Handy–Bessis bounds for the potential −2/r − 0.5r³ + 2r⁴ (three dimensions, ℓ = 2)

A particle in three dimensions has H = p² + V(r), with V = −2/r − 0.5r³ + 2r⁴ and ħ = 2m = 1. Its angular momentum is ℓ = 2. Bound the lowest level of this sector, E₀.

Bounds, including derived ones, are rounded outwards (lower ones down, upper ones up). Widths come from the printed numbers.

The reduced radial function u obeys −u″ + Uu = Eu, with U = 6r⁻² − 2r⁻¹ − 0.5r³ + 2r⁴, and vanishes at the origin like r³. The lowest state has no node, so μₜ = ∫rᵗ Gu dr, with G = r³, are the moments of a positive measure. For a test function Gh, (H − E)Gh = GR with
  R = −h″ − 6r⁻¹h′ + (2r⁴ − 0.5r³ − 2r⁻¹ − E)h.
At E = E₀, ∫GRu dr = 0. Taking h = rᵗ gives
  2μₜ₊₄ − 0.5μₜ₊₃ − Eμₜ − 2μₜ₋₁ − t(t + 5)μₜ₋₂ = 0
With μ₀ = 1, in terms of E, μ₁, μ₋₁, μ₂ and μ₃,
  μ₄ = 0.5E + μ₋₁ + 0.25μ₃
  μ₅ = (16 + 2E + 8Eμ₁ + 52μ₋₁ + μ₃)/16
  μ₆ = (464 + 2E + 64μ₁ + 8Eμ₁ + 52μ₋₁ + 32Eμ₂ + μ₃)/64
  μ₇ = (464 + 2E + 3136μ₁ + 8Eμ₁ + 52μ₋₁ + 256μ₂ + 32Eμ₂ + μ₃ + 128Eμ₃)/256

Their Hankel matrix must be positive, also when weighted by r⁻¹. For instance,
  μ₂μ₄ − μ₃² = 0.5Eμ₂ + 0.25μ₂μ₃ + μ₂μ₋₁ − μ₃² ≥ 0
  μ₃μ₅ − μ₄² = −0.25E² + μ₃ − 0.125Eμ₃ − Eμ₋₁ + 0.5Eμ₁μ₃ + 2.75μ₃μ₋₁ − μ₋₁² ≥ 0
Where that fails, some h has R > 0, which the integral above forbids at E₀. At E = 8,
  h = r² − 4r + 4.13
  h′ = 2r − 4
  h″ = 2
  R = 2r⁶ − 8.5r⁵ + 10.26r⁴ − 2.065r³ − 8r² + 30r − 39.04 + 15.74r⁻¹
R is positive for r > 0, with minimum 0.24 at r ≈ 0.892. As h > 0 too, the local energy E + R/h exceeds E, and E₀ > 8 (Barta).
At E = 15,
  h = r⁴ − 5.5r³ + 8r² + 2.3r − 8.52
  h′ = 4r³ − 16.5r² + 16r + 2.3
  h″ = 12r² − 33r + 16
  R = 2r⁸ − 11.5r⁷ + 18.75r⁶ + 0.6r⁵ − 33.19r⁴ + 84.76r³ − 145r² + 81.5r + 11.2 + 3.24r⁻¹
R is positive for r > 0, with minimum 0.13 at r ≈ 1.57. Here h changes sign at r ≈ 1.84. Kept only where h < 0, so that hR < 0, the test function is a trial state of energy below E, so E₀ < 15.
The table has the best bounds found as more moments are used, each with an exactly checked h. Diagonalization guides the search for E. The interval's width is relative to the first excitation energy in this sector, E₁ − E₀ ≈ 11.8.

moments up to | matrix size | E₀ | width | seconds
r⁴ | 3 | none | — | 0.02
r⁶ | 4 | ≥ 8.5 | — | 0.03
r⁸ | 5 | [9.8, 14.1] | 0.36 | 0.04
r¹⁰ | 6 | [10.55, 11.12] | 0.048 | 0.05
r¹² | 7 | [10.860, 10.97] | 0.0093 | 0.07
r¹⁴ | 8 | [10.878, 10.899] | 0.0018 | 0.08
r¹⁶ | 9 | [10.8923, 10.8967] | 3.7×10⁻⁴ | 0.1
r²⁰ | 11 | [10.893187, 10.89336] | 1.5×10⁻⁵ | 0.2
r²⁴ | 13 | [10.8932124, 10.8932181] | 4.8×10⁻⁷ | 0.2
r²⁸ | 15 | [10.8932133, 10.8932136] | 2.5×10⁻⁸ | 0.3

With moments up to r¹⁰: without the matrix weighted by r⁻¹, only E₀ ≥ 7.6 is found. Any positive factor may multiply both the measure and the test function, which changes the recursion. With moments up to r¹⁰, and factors scaled to the diagonalized state's size:

factor | E₀ | width
exp(−r) | [10.81, 11.34] | 0.045
exp(−3r) | [10.63, 11.02] | 0.033
exp(−8r) | [10.51, 12.6] | 0.18
exp(−0.5r²) | [10.855, 10.97] | 0.0097
exp(−1.3r²) | [10.8898, 10.923] | 0.0028
exp(−3r²) | [−21.9, 12.1] | 2.9

With the factor exp(−1.3r²),
  R = −h″ + (5.2r − 6r⁻¹)h′ + (2r⁴ − 0.5r³ − 6.76r² + 18.2 − 2r⁻¹ − E)h
  2μₜ₊₄ − 0.5μₜ₊₃ − 6.76μₜ₊₂ + [2.6(2t + 7) − E]μₜ − 2μₜ₋₁ − t(t + 5)μₜ₋₂ = 0
At E = 10.6,
  h = r⁴ − 7r³ + 15r² − 10r + 12
  h′ = 4r³ − 21r² + 30r − 10
  h″ = 12r² − 42r + 30
  R = 2r⁸ − 14.5r⁷ + 26.74r⁶ + 19.82r⁵ − 44r⁴ − 102.8r³ + 166.88r² + 10r − 98.8 + 36r⁻¹
R is positive for r > 0, with minimum 0.31 at r ≈ 1.26. Also h > 0, so E₀ > 10.6.
At E = 10.97,
  h = r⁴ − 4.8r² + 3r − 10.2
  h′ = 4r³ − 9.6r + 3
  h″ = 12r² − 9.6
  R = 2r⁸ − 0.5r⁷ − 16.36r⁶ + 8.4r⁵ + 38.578r⁴ − 17.18r³ − 51.672r² + 46.89r − 12.546 + 2.4r⁻¹
R is positive for r > 0, with minimum 0.0089 at r ≈ 0.991. Here h changes sign at r ≈ 2.32, so E₀ < 10.97.

moments up to | E₀ with this factor | width | seconds
r⁴ | none | — | 0.02
r⁶ | [9.9, 11.9] | 0.17 | 0.04
r⁸ | [10.71, 10.95] | 0.020 | 0.05
r¹⁰ | [10.8898, 10.923] | 0.0028 | 0.06
r¹² | [10.8898, 10.8941] | 3.6×10⁻⁴ | 0.07
r¹⁴ | [10.89296, 10.89346] | 4.2×10⁻⁵ | 0.09
r¹⁶ | [10.893192, 10.893263] | 6.0×10⁻⁶ | 0.1
r²⁰ | [10.8932132, 10.8932144] | 1.0×10⁻⁷ | 0.2

Together, these bounds put E₀ in [10.8932133, 10.8932136].

Let E* be the lowest level for ℓ = 3. With test functions r⁴ exp(−1.3r²) h,
  R = −h″ + (5.2r − 8r⁻¹)h′ + (2r⁴ − 0.5r³ − 6.76r² + 23.4 − 2r⁻¹ − E)h
  2μₜ₊₄ − 0.5μₜ₊₃ − 6.76μₜ₊₂ + [2.6(2t + 9) − E]μₜ − 2μₜ₋₁ − t(t + 7)μₜ₋₂ = 0
  μ₄ = −11.7 + 0.5E + μ₋₁ + 3.38μ₂ + 0.25μ₃
  μ₅ = (−770 + 50E − 5720μ₁ + 200Eμ₁ + 1700μ₋₁ + 338μ₂ + 1377μ₃)/400
  μ₆ = (−1241090 + 68850E − 103000μ₁ + 5000Eμ₁ + 177700μ₋₁ − 210574μ₂ + 20000Eμ₂ + 68225μ₃)/40000
At E = 15.8,
  h = r⁴ − 6.4r³ + 13r² − 10.2r + 7
  h′ = 4r³ − 19.2r² + 26r − 10.2
  h″ = 12r² − 38.4r + 26
  R = 2r⁸ − 13.3r⁷ + 22.44r⁶ + 16.364r⁵ − 40.38r⁴ − 85.028r³ + 155.48r² + 35.44r − 160.4 + 67.6r⁻¹
R is positive for r > 0, with minimum 0.076 at r ≈ 1.43. Also h > 0, so E* > 15.8.
At E = 17,
  h = r² − 2.5r
  h′ = 2r − 2.5
  h″ = 2
  R = 2r⁶ − 5.5r⁵ − 5.51r⁴ + 16.9r³ + 16.8r² − 31r − 13 + 20r⁻¹
R is positive for r > 0, with minimum 0.52 at r ≈ 1.09. Here h changes sign at r ≈ 2.50, so E* < 17.
Moments up to r²⁰ put E* in [15.9901696, 15.9901708], and E* − E₀ in [5.0969560, 5.0969575].